Frustrating spins 1/2 and 1 on a sawtooth ring of 3 triangles

Sites 1, 3, 5 have spin s = 1; sites 2, 4, 6 have spin s = 1/2. H = Σ J Sᵢ·Sⱼ over 9 bonds:
J = 1 on 1–2, 1–6, 2–3, 3–4, 4–5, 5–6
J = x on 1–3, 1–5, 3–5
As x rises from 0, bound the first point x* at which the ground state's total spin changes.

Bounds are rounded outwards (lower ones down, upper ones up), and the intercepts and slopes of the states' lines are rounded up. Percentages come from the printed bounds.

Write H = A + xB. For x ≤ 0, Lieb–Mattis applies to the sublattices {1,3,5} and {2,4,6}, of spins 3×1 = 3 and 3×1/2 = 3/2, so S = 3/2. Let E be the lowest energy with S = 3/2, and F that of the other 4 sectors. Certified diagonalization (<0.1 s) gives, at x = 0:
S | multiplets | energy ≥ | slope ⟨B⟩ ≤
1/2 | 13 | −3.514 | −0.312
3/2 | 17 | −4.388 | 2.683
5/2 | 12 | −2.562 | 2.751
7/2 | 5 | −0.001 | 3.001
9/2 | 1 | 2.999 | 3.001

Split B into solvable pieces, with S(…) summing spins:
  0.5 S(1,3,5)² ≥ 0
Subtract the squares' s(s+1) terms, 1.5×2 = 3. So B ≥ −3. By Weyl, F ≥ −3.514 − 3x while E's state at x = 0 gives E ≤ −4.387 + 2.683x, so x* ≥ 0.873/5.683 ≥ 0.153.

E and F are concave, so they lie above their chords and below their states' lines ⟨A⟩ + x⟨B⟩. The spin holds while one of E's lines is under F's chords, and has changed once one of F's lines is under E's chords. A coarse scan first finds the spin changed at x = 0.5, so start there.
x = 0.5: E ≥ −3.175 with line −4.095 + 1.841x, and F ≥ −3.81 (S = 1/2) with line −3.167 − 1.284x.
  −4.387 + 2.683x minus F's chord is −0.873 at 0 and 0.7645 at 0.5, so x* ≥ 0.5×0.873/1.6375 ≥ 0.266.
  S = 1/2's line from x = 0, −3.513 − 0.312x, minus E's chord is 0.875 at 0 and −0.494 at 0.5, so x* ≤ 0.5×0.875/1.369 ≤ 0.320.
x = 0.3: E ≥ −3.616 with line −4.342 + 2.424x, and F ≥ −3.638 (S = 1/2) with line −3.465 − 0.574x.
  −4.342 + 2.424x minus F's chord is −0.828 at 0 and 0.0232 at 0.3, so x* ≥ 0.3×0.828/0.8512 ≥ 0.2918.
  −3.465 − 0.574x minus E's chord is 0.923 at 0 and −0.0212 at 0.3, so x* ≤ 0.3×0.923/0.9442 ≤ 0.2933.
x = 0.2925: E ≥ −3.6335 with line −4.3453 + 2.434x, and F ≥ −3.6332 (S = 1/2) with line −3.4689 − 0.5614x.
  [0, 0.2925] is safe: at worst, at 0.2925, −3.6333 < −3.6332.
  −4.3453 + 2.434x minus F's chord is −0.000155 at 0.2925 and 0.0229 at 0.3, so x* ≥ 0.2925 + 0.0075×0.000155/0.023055 ≥ 0.2925.
  −3.4689 − 0.5614x minus E's chord is 0.0003905 at 0.2925 and −0.02132 at 0.3, so x* ≤ 0.2925 + 0.0075×0.0003905/0.0217105 ≤ 0.2927.

So 0.2925 ≤ x* ≤ 0.2927. The width is 0.068% of the lower end, and Weyl's bound reached 52% of that end. To first order in x, S = 1/2 would cross at (−3.514 + 4.388)/(2.683 + 0.312) ≈ 0.292. Classical spins start to cant near 0.250. Further diagonalization finds a ground state with S = 1/2 at x = 0.294, 0.5, 1, 1.5, 2, 3, 5 and 10.